Six-state clock model on the rectangular lattice, with J₁, J₂, J₃ and J₄

The infinite rectangular lattice consists of the integer points (x, y), with metric R² = x² + 2y². Each site has an angle φ that is a multiple of 60°, and H = Σ 2J cos(φᵢ − φⱼ), counting each pair once, with couplings labelled by symmetry class.

class | R² | example | pairs per site
1 | 1 | (0,0) to (1,0) | 1
2 | 2 | (0,0) to (0,1) | 1
3 | 3 | (0,0) to (1,1) | 2
4 | 4 | (0,0) to (2,0) | 1

Bound the ground-state energy per site, E₀, for (J₁, J₂, J₃, J₄) = (−4, 1, −3, 4), (3, −1, −2, 2), (10, 5, −2, 7), (5, −4, −1, 2) and (4, −2, 1, 1).

With spatial averages C = ⟨2cos(φᵢ − φⱼ)⟩, the energy per site is E = J₁C₁ + J₂C₂ + 2J₃C₃ + J₄C₄. An inequality that holds in every state of a small cluster can be averaged over all the cluster's symmetry images. That makes it a linear constraint on these moments in any configuration, periodic or not. Below, a, b, c, … are the values on a cluster's sites, in order, and brackets give the classes of their pairs. Each step adds a constraint that the last optimum violates, and minimizes E again. The steps were picked from a wider search, with the final certificate known.

For (−4, 1, −3, 4), E = −4C₁ + C₂ − 6C₃ + 4C₄. Term by term, E ≥ −30 at the moments (C₁, C₂, C₃, C₄) = (2, −2, 2, −2).
On the triangle a (0,0), b (2,0), c (1,1) [ac, bc in class 3; ab in 4], with [ab] for 2cos(a − b), 2[ab] − [ac] − [bc] ≥ −4 in all 6³ states, so L₁ = 2 − C₃ + C₄ ≥ 0. It was −2 at the last optimum; now linear programming gives E ≥ −22 at (2, −2, 2, 0).
On the right triangle a (0,0), b (1,0), c (0,1) [ab in 1; ac in 2; bc in 3], −[ab] + [ac] − 2[bc] ≥ −4 in all 6³ states, so L₂ = 4 − C₁ + C₂ − 2C₃ ≥ 0. It was −4; now E ≥ −18 at (2, −2, 0, −2).
On (0,0), (1,0), (2,0) [ab, bc in 1; ac in 4], −3[ab] + 2[ac] − 3[bc] ≥ −8 in all 6³ states, so L₃ = 4 − 3C₁ + C₄ ≥ 0. It was −4; now E ≥ −16 at (4/3, 4/3, 2, 0).
On the sites of L₁, 2[ab] − 3[ac] − 3[bc] ≥ −8 in all 6³ states, so L₄ = 4 − 3C₃ + C₄ ≥ 0. It was −2; now E ≥ −15 at (1, −1, 1, −1).
On a (−1,0), b (0,0), c (1,0), d (0,1) [ab, bc in 1; bd in 2; ad, cd in 3; ac in 4], −[ab] + 2[ac] − 2[ad] − [bc] + [bd] − 2[cd] ≥ −6 in all 6⁴ states, so L₅ = 6 − 2C₁ + C₂ − 4C₃ + 2C₄ ≥ 0. It was −3; now E ≥ −12 at (1, 2, 1, −1).
The certificate is E + 12 = L₁ + (1/2)L₃ + (5/4)L₅ + (1/4)(2 − C₂), in which no term is negative. From above, a search of periodic cells suggests φ = 300° where x ≡ 0 mod 6; φ = 240° for 1; φ = 180° for 2; φ = 120° for 3; φ = 60° for 4; otherwise φ = 0° (6-site cell). Per cell 2cos(φᵢ − φⱼ) sums to 6 over 6, 12 over 6, 12 over 12 and −6 over 6 pairs, which matches the optimum, so E₀ = −12.
Relative to the ordering energy (a uniformly random configuration’s energy minus this one’s), 12, the gap went 150%, 83%, 50%, 33%, 25%, 0, and dropping one constraint reopens it to 5.6% (L₁), 17% (L₃) or 25% (L₅). For general couplings the multipliers are (J₁ + 2J₃ + 3J₄)/2 on L₁, (2J₃ + J₄ − J₁)/4 on L₃, (−J₁ − 6J₃ − 3J₄)/8 on L₅ and (−J₁ − 8J₂ − 6J₃ − 3J₄)/8 on (2 − C₂). Varying J₂ alone, the proof holds for J₂ ≤ 5/4.

For (3, −1, −2, 2), E = 3C₁ − C₂ − 4C₃ + 2C₄. With L₁ to L₅, E ≥ −14 at (−2, 2, 1, −1).
On the sites of L₃, 3[ab] + 2[ac] + 3[bc] ≥ −8 in all 6³ states, so L₆ = 4 + 3C₁ + C₄ ≥ 0. It was −3; now E ≥ −12 at (−2, 2, 2, 2).
On the sites of L₂, [ab] − [ac] − 2[bc] ≥ −4 in all 6³ states, so L₇ = 4 + C₁ − C₂ − 2C₃ ≥ 0. It was −4; now E ≥ −10 at (−1, 1, 1, −1).
On the sites of L₅, [ab] + 2[ac] − 2[ad] + [bc] − [bd] − 2[cd] ≥ −6 in all 6⁴ states, so L₈ = 6 + 2C₁ − C₂ − 4C₃ + 2C₄ ≥ 0. It was −3; now E ≥ −8 at (−2, −2, 2, 2).
The certificate is E + 8 = L₈ + (2 + C₁). Take φ = 240° where x + y ≡ 0 mod 2; otherwise φ = 60° (2-site cell). Per cell 2cos(φᵢ − φⱼ) sums to −4 over 2, −4 over 2, 8 over 4 and 4 over 2 pairs, which matches the optimum, so E₀ = −8.
Relative to the ordering energy, 8, the gap went 75%, 50%, 25%, 0, and dropping one constraint reopens it to 25% (L₈). For general couplings the multipliers are 2J₃ + J₄ − 2J₂ on L₆, J₃ − 2J₂ on L₇, J₂ − J₃ on L₈ and J₁ + 6J₂ − 5J₃ − 3J₄ on (2 + C₁). Varying J₂ alone, the proof holds for −7/6 ≤ J₂ ≤ −1.

For (10, 5, −2, 7), E = 10C₁ + 5C₂ − 4C₃ + 7C₄. With L₁ to L₈, E ≥ −31 at (−1, −2, 1, −1).
The certificate is E + 31 = (7/2)L₁ + (1/6)L₄ + (10/3)L₆ + 5(2 + C₂). Take φ = 300° where 2x + 3y ≡ 0 mod 6; φ = 240° for 5; φ = 180° for 4; φ = 120° for 3; φ = 60° for 2; otherwise φ = 0° (6-site cell). Per cell 2cos(φᵢ − φⱼ) sums to −6 over 6, −12 over 6, 12 over 12 and −6 over 6 pairs, which matches the optimum, so E₀ = −31.
Relative to the ordering energy, 31, dropping one constraint reopens the gap to 3.2% (L₁) or 42% (L₆). Dropping just L₄ costs nothing. The simpler choice of φ = 240° where x + y ≡ 0 mod 2; otherwise φ = 60° (2-site cell) has moments (−2, −2, 2, 2), so the certificate's nonzero term is L₁ = 2, and it lies (7/2)·2 = 7 above the lower bound.

For (5, −4, −1, 2), E = 5C₁ − 4C₂ − 2C₃ + 2C₄. With L₁ to L₈, E ≥ −46/3 at (−4/3, 2, 1/3, 0).
On the sites of L₂, [ab] − 2[ac] − [bc] ≥ −4 in all 6³ states, so L₉ = 4 + C₁ − 2C₂ − C₃ ≥ 0. It was −5/3; now E ≥ −14 at (−2/3, 2, −2/3, −2).
On the sites of L₃, [ab] + 2[ac] + [bc] ≥ −4 in all 6³ states, so L₁₀ = 2 + C₁ + C₄ ≥ 0. It was −2/3; now E ≥ −13 at (−1, 2, −1, −1).
The certificate is E + 13 = (1/2)L₆ + 2L₉ + (3/2)L₁₀. Take φ = 240° where x ≡ 0 mod 3; φ = 120° for 2; otherwise φ = 0° (3-site cell). Per cell 2cos(φᵢ − φⱼ) sums to −3 over 3, 6 over 3, −6 over 6 and −3 over 3 pairs, which matches the optimum, so E₀ = −13.
Relative to the ordering energy, 13, the gap went 18%, 7.7%, 0, and dropping one constraint reopens it to 7.7% (L₆), 18% (L₉) or 7.7% (L₁₀). The simpler choice of φ = 180° where x ≡ 0 mod 2; otherwise φ = 0° (2-site cell) has moments (−2, 2, −2, 2), so the certificate's nonzero term is L₁₀ = 2, and it lies (3/2)·2 = 3 above the lower bound.

For (4, −2, 1, 1), E = 4C₁ − 2C₂ + 2C₃ + C₄. With L₁ to L₁₀, E ≥ −14 at (−2, 2, −2, 2).
The certificate is E + 14 = L₆ + (2 + C₁) + 2(2 − C₂) + 2(2 + C₃). Take φ = 180° where x ≡ 0 mod 2; otherwise φ = 0° (2-site cell). Per cell 2cos(φᵢ − φⱼ) sums to −4 over 2, 4 over 2, −8 over 4 and 4 over 2 pairs, which matches the optimum, so E₀ = −14.
Relative to the ordering energy, 14, dropping one constraint reopens the gap to 14% (L₆). As C₄ = 2 + L₆ − 3(2 + C₁), and C₄ ≤ 2 always, any configuration within ε of E₀ has 2 − 3ε ≤ C₄ ≤ 2.

The searches whose results were kept took 0.3 s.